Lehmann's and Ritz's bounds from two functions for a linear rotor in an axial field

A linear rotor has H = L² + V with V = −(1/4) cos θ − 2 cos³θ, in units of its rotational constant. E₀ < E₁ < … are its levels among functions of θ alone. Enclose E₀ and E₁ with 2 × 2 matrices.

Bounds, including those on roots, are rounded outwards (lower ones down, upper ones up). Percentage gaps come from the rounded numbers as printed.

Here ∇²ψ = ψ″ + ψ′ cot θ, with weight sin θ. With c = cos θ ∈ [−1, 1], V = −2c³ − c/4.

Without V, level n is n(n + 1). Since
  V + 9/4 = −2c³ − c/4 + 9/4 = (1 − c)[2(c + 1/2)² + 7/4] ≥ 0
min–max gives E₂ ≥ 6 − 9/4 = 15/4.

Put K = H − 15/4, and take χ₁ = 1 and χ₂ = c. Then Kχ₁ = −2c³ − c/4 − 15/4 and Kχ₂ = −2c⁴ − c²/4 − 7c/4. Averaging over the normalized measure, ⟨cⁿ⁺²⟩/⟨cⁿ⟩ = (n + 1)/(n + 3) and odd moments vanish, so ⟨c²⟩ = 1/3, ⟨c⁴⟩ = 1/5, ⟨c⁶⟩ = 1/7 and ⟨c⁸⟩ = 1/9. Then
  A₁₁ = (χ₁, Kχ₁) = ⟨−2c³ − c/4 − 15/4⟩ = −15/4
  A₁₂ = (χ₁, Kχ₂) = ⟨−2c⁴ − c²/4 − 7c/4⟩ = −2/5 − 1/12 = −29/60
  A₂₂ = (χ₂, Kχ₂) = ⟨−2c⁵ − c³/4 − 7c²/4⟩ = −7/12
  B₁₁ = (Kχ₁, Kχ₁) = ⟨4c⁶ + c⁴ + 15c³ + c²/16 + 15c/8 + 225/16⟩ = 4/7 + 1/5 + 1/48 + 225/16 = 6239/420
  B₁₂ = (Kχ₁, Kχ₂) = ⟨4c⁷ + c⁵ + 11c⁴ + c³/16 + 11c²/8 + 105c/16⟩ = 11/5 + 11/24 = 319/120
  B₂₂ = (Kχ₂, Kχ₂) = ⟨4c⁸ + c⁶ + 7c⁵ + c⁴/16 + 7c³/8 + 49c²/16⟩ = 4/9 + 1/7 + 1/80 + 49/48 = 1021/630
and the overlaps are S = [[1, 0], [0, 1/3]]. A is negative definite, with determinant 3517/1800.

Write E = 15/4 − s. Ritz's det(A + sS) = 0 is 600s² − 3300s + 3517 = 0, with roots of at least 4.054 and 1.445. Lehmann's det(B + sA) = 0 is 4135992s² − 25767672s + 36001285 = 0, with roots of at most 4.115 and 2.116. The latter is Ritz's method for 1/K on the vectors Kχ, and gives lower bounds on E₀ and E₁, since K has no third negative level.

So −0.365 ≤ E₀ ≤ −0.304 and 1.634 ≤ E₁ ≤ 2.305, gaps of 2.5% and 28% of the numerical spacing. The uncertified numerical values are −0.3341 and 2.0708.